Consistent marginals for a spin-½ chain with XIZ, ZIX, XX and YY terms

Each site n ∈ ℤ has a spin ½, with Pauli matrices Xₙ, Yₙ, Zₙ, and

H = Σₙ [XₙZₙ₊₂ + ZₙXₙ₊₂ − 0.5 XₙXₙ₊₁ + 2 YₙYₙ₊₁].

Bound the ground-state energy per site, e, by requiring a cluster's density matrix to look translation invariant.

Gaps and percentages come from the printed, rounded numbers, unless stated otherwise.

On sites 1…5, sharing each term equally among its copies gives

K = (1/3) (X₁Z₃ + X₂Z₄ + X₃Z₅ + Z₁X₃ + Z₂X₄ + Z₃X₅) − (1/8) (X₁X₂ + X₂X₃ + X₃X₄ + X₄X₅) + (1/2) (Y₁Y₂ + Y₂Y₃ + Y₃Y₄ + Y₄Y₅),

whose translates add up to H. The lowest of the 32 levels of K is −2.5003. So e ≥ −2.501 (bounds are verified and rounded outwards). Averaged over translations, the true state has the same reduced density matrix (marginal) on sites 1…4 and on 2…5, and minimizing ⟨K⟩ under that condition raises the bound to −2.392. To see what matters, each row below requires one more operator to have the same mean on all its copies in the cluster. Each was picked for its gain and simplicity, from up to 13 tried at that step.

operator | copies' means in the previous optimal density matrix | e ≥ | part of the full gain so far | lost if only this row is dropped (from unrounded values)
YₙYₙ₊₂ | 0.81, 0.93, 0.81 | −2.473 | 26% | 65%
YₙYₙ₊₁ | −0.80, −0.72, −0.72, −0.80 | −2.437 | 59% | 16%
XₙXₙ₊₁ | 0.34, 0.18, 0.18, 0.34 | −2.423 | 72% | 9%
ZₙZₙ₊₁ | 0.29, 0.18, 0.18, 0.29 | −2.414 | 80% | 6%
XₙZₙ₊₂ | −0.356, −0.418, −0.364 | −2.410 | 83% | 4%

The multipliers of these conditions add terms that cancel between translates. Rounded, they give the certificate

K′ = 0.46 X₁Z₃ + 0.2 X₂Z₄ + 0.34 X₃Z₅ + 0.34 Z₁X₃ + 0.32 Z₂X₄ + 0.34 Z₃X₅ − 0.04 X₁X₂ − 0.28 X₂X₃ − 0.16 X₃X₄ − 0.02 X₄X₅ + 0.24 Y₁Y₂ + 0.78 Y₂Y₃ + 0.88 Y₃Y₄ + 0.1 Y₄Y₅ − 0.26 Y₁Y₃ + 0.72 Y₂Y₄ − 0.46 Y₃Y₅ + 0.08 Z₁Z₂ − 0.02 Z₂Z₃ − 0.08 Z₃Z₄ + 0.02 Z₄Z₅.

The lowest of the 32 levels of K′ is −2.4101. So e ≥ −2.411. The last row's −2.410 uses the multipliers before rounding, and the full −2.392 uses all the conditions, in separate certificates.

Matrix-product states of bond dimension χ give e ≤ −1.99999 (χ = 2), −2.191 (χ = 4), −2.293 (χ = 8) and −2.295 (χ = 16 to 32). The best product state found has −2.000, so the correlation energy is about 0.295. The table's three lower bounds impose no condition, equal means for the terms of H, and equal marginals. The gap from the third to −2.295 is given relative to the correlation energy.

cluster | states | no condition | terms of H | marginals | gap | time
1, 2, 3 | 8 | −2.873 | −2.873 | −2.867 | 194% | 0.01 s
1…4 | 16 | −2.881 | −2.867 | −2.867 | 194% | 0.02 s
1…5 | 32 | −2.501 | −2.481 | −2.392 | 33% | 0.03 s
1…6 | 64 | −2.504 | −2.403 | −2.362 | 23% | 0.1 s
1…7 | 128 | −2.420 | −2.362 | −2.349 | 18% | 3 s

Hence −2.349 ≤ e ≤ −2.295. The lower bound comes from the marginals on sites 1…7, by a separate certificate that is not printed. On sites 1…7, operators outside H close 19% of the gap left at −2.362.

uncertified mean | optimum on 5 spins | on 7 | trial state
XₙZₙ₊₂ | −0.364 | −0.344 | −0.271
ZₙXₙ₊₂ | −0.364 | −0.344 | −0.271
XₙXₙ₊₁ | 0.229 | 0.181 | 0.143
YₙYₙ₊₁ | −0.775 | −0.785 | −0.841
YₙYₙ₊₂ | 0.824 | 0.824 | 0.874
ZₙZₙ₊₁ | 0.218 | 0.174 | 0.138

The optimum has entropy 1.23 bits on sites 1…5 but 1.48 on 1…4, a drop that no translation-invariant state can have. On 1…7 the drop is 0.44 bits.

With coefficient g on O = YₙYₙ₊₁, equal marginals within sites 1…6 and freshly optimized trial states with χ ≤ 16 give:

g | e ≥ | e ≤ | product state | gap | ⟨O⟩ at the optimum | in the trial state
0.5 | −1.565 | −1.498 | −1.281 | 31% | −0.220 | −0.189
1 | −1.728 | −1.637 | −1.281 | 26% | −0.433 | −0.373
2 | −2.362 | −2.295 | −2.000 | 23% | −0.799 | −0.842
3 | −3.228 | −3.192 | −3.000 | 19% | −0.912 | −0.933
4 | −4.164 | −4.142 | −4.000 | 15% | −0.954 | −0.963